Spin-polarized electrons in the n = 2 Landau level at ν = 1/7 with Thomas–Fermi repulsion: bounds in the thermodynamic limit

Spin-polarized electrons are restricted to the n = 2 Landau level of the infinite plane, at filling ν = 1/7. In units of the magnetic length ℓ and e²/ℓ, the potential's Fourier transform is 2πf(q)/q with f = q/(1/2 + q), the level's form factor is F(q) exp(−q²/4) with F = 1 − q² + (1/8) q⁴, and a uniform background cancels the q = 0 term. Bound e, the least energy per particle of a translation-invariant state.

Bounds are rounded outwards (lower ones down, upper ones up). Gaps come from the printed numbers.

A full level has the exchange energy −X, with X = ½∫ f F² exp(−q²/2) dq ≈ 0.208263 (rounded up), and uniform Hartree–Fock has e₀ = −νX ≈ −0.02975. Fourier components b_G of the local filling add Σ b_G² U(G)/(2ν), where U is the direct minus the exchange potential. These periodic states (the crystals are triangular), averaged over translations, bound e from above. Each shows its first shells with |b_G| > 0.002, with U at the unrounded G, and r collects the other shells and the rounding.
Stripes of wave number 1, G ≈ 1.00, 2.00, 3.00: e₀ + (7/2)·[2·0.138²·(−0.142) + 2·0.124²·(−0.075) + 2·0.103²·(−0.078) + r] ≤ −0.066, with r ≈ −0.001.
Electron crystal, G ≈ 1.02, 1.76, 2.04: e₀ + (7/2)·[6·0.110²·(−0.142) + 6·0.066²·(−0.068) + 6·0.051²·(−0.077) + r] ≤ −0.07865, with r ≈ −0.000684.
Two-electron bubbles, G ≈ 0.72, 1.25, 1.44: e₀ + (7/2)·[6·0.109²·(−0.044) + 6·0.059²·(−0.118) + 6·0.041²·(−0.088) + r] ≤ −0.058, with r ≈ −0.0016.
Three-electron bubbles, G ≈ 0.59, 1.02, 1.18: e₀ + (7/2)·[6·0.109²·0.087 + 6·0.058²·(−0.142) + 6·0.039²·(−0.129) + r] ≤ −0.027, with r ≈ −0.0016.

The pair projector on relative angular momentum m has the Fourier transform 4π L_m(q²) exp(−q²/2), with Laguerre's L_m. A positive-definite interaction costs at least its Hartree energy less its self-energy, which for that projector is ν − (−1)^m per particle. Pairs with even m don't occur, so their energies can be changed freely, and the others can be lowered. So add any pair energies w_m with w_m ≤ 0 for odd m and P(q) = f F² + 2q Σ w_m L_m(q²) ≥ 0 for q ≥ 0. Then e ≥ −X − (6/7) Σ_even w_m + (8/7) Σ_odd w_m.
With w₀, …, w₆ = −0.07057, 0, −0.03864, −0.01474, −0.05645, −0.01024, 0.00001, Σ w_m L_m(x) = −0.19063 + 0.39844 x − 0.52381 x²/2! + 0.34274 x³/3! − 0.1075 x⁴/4! + 0.01018 x⁵/5! + 0.00001 x⁶/6!, at x = q². An exact root count shows P ≥ 0, with local minima of 2.0×10⁻⁵ at q ≈ 1.12, 3.8×10⁻⁵ at q ≈ 2.26 and 0.021 at q ≈ 3.62. So e ≥ −0.208263 + (−6/7)·(−0.16565) + (8/7)·(−0.02498) ≥ −0.09483.
With w₀, …, w₈ = −0.10116, −0.0191, −0.05519, −0.02668, −0.06666, −0.01716, −0.00567, −0.00171, 0.00001, Σ w_m L_m(x) = −0.29332 + 0.60787 x − 0.82747 x²/2! + 0.63761 x³/3! − 0.29666 x⁴/4! + 0.08653 x⁵/5! − 0.01736 x⁶/6! + 0.00163 x⁷/7! + 0.00001 x⁸/8!, at x = q². An exact root count shows P ≥ 0, with local minima of 2.7×10⁻⁵ at q ≈ 1.06, 0.00013 at q ≈ 2.04, 0.0013 at q ≈ 3.13 and 0.50 at q ≈ 4.41. So e ≥ −0.208263 + (−6/7)·(−0.22867) + (8/7)·(−0.06465) ≥ −0.08615.

The table gives nearly the best such bound, with w_m to six places, as more m are used, so its rows are separate certificates that can beat the more coarsely rounded working above. It also describes the dual optimum (uncertified): the rings where P = 0, which carry all its structure factor, and its pairs per particle in each channel, which would be 2/7 without correlations.
m ≤ | e ≥ | gap | first rings, q | pairs, m = 1, 3, … | time
0 | −0.20827 | 265% | – | – | 50 ms
2 | −0.20827 | 265% | – | – | 0.3 s
4 | −0.20827 | 265% | – | – | 0.3 s
6 | −0.09478 | 33% | 1.11, 2.26, 3.62 | 0.01, 0, 0 | 0.4 s
8 | −0.08609 | 15% | 1.06, 2.04, 3.13 | 0, 0, 0, 0 | 0.3 s
12 | −0.08395 | 11% | 1.02, 1.89, 2.78 | 0, 0, 0, 0 | 0.4 s
20 | −0.08390 | 11% | 1.02, 1.88, 2.72 | 0, 0, 0, 0 | 0.7 s
32 | −0.08375 | 10% | 1.02, 1.78, 2.11 | 0, 0, 0, 0 | 1 s
So −0.08375 ≤ e ≤ −0.07865, with the lower bound from the row m ≤ 32, whose own certificate isn't printed. Gaps are shares of e₀ − (−0.07865) = 0.0489, and include the trial state's error.

Other fillings, with m ≤ 20:
ν | e ≥ | e ≤ | best state tried
1/6 | −0.09167 | −0.08338 | electron crystal
1/4 | −0.11057 | −0.09832 | two-electron bubbles
1/3 | −0.12725 | −0.11139 | two-electron bubbles
2/5 | −0.13982 | −0.12058 | three-electron bubbles
1/2 | −0.15289 | −0.13496 | stripes of wave number 1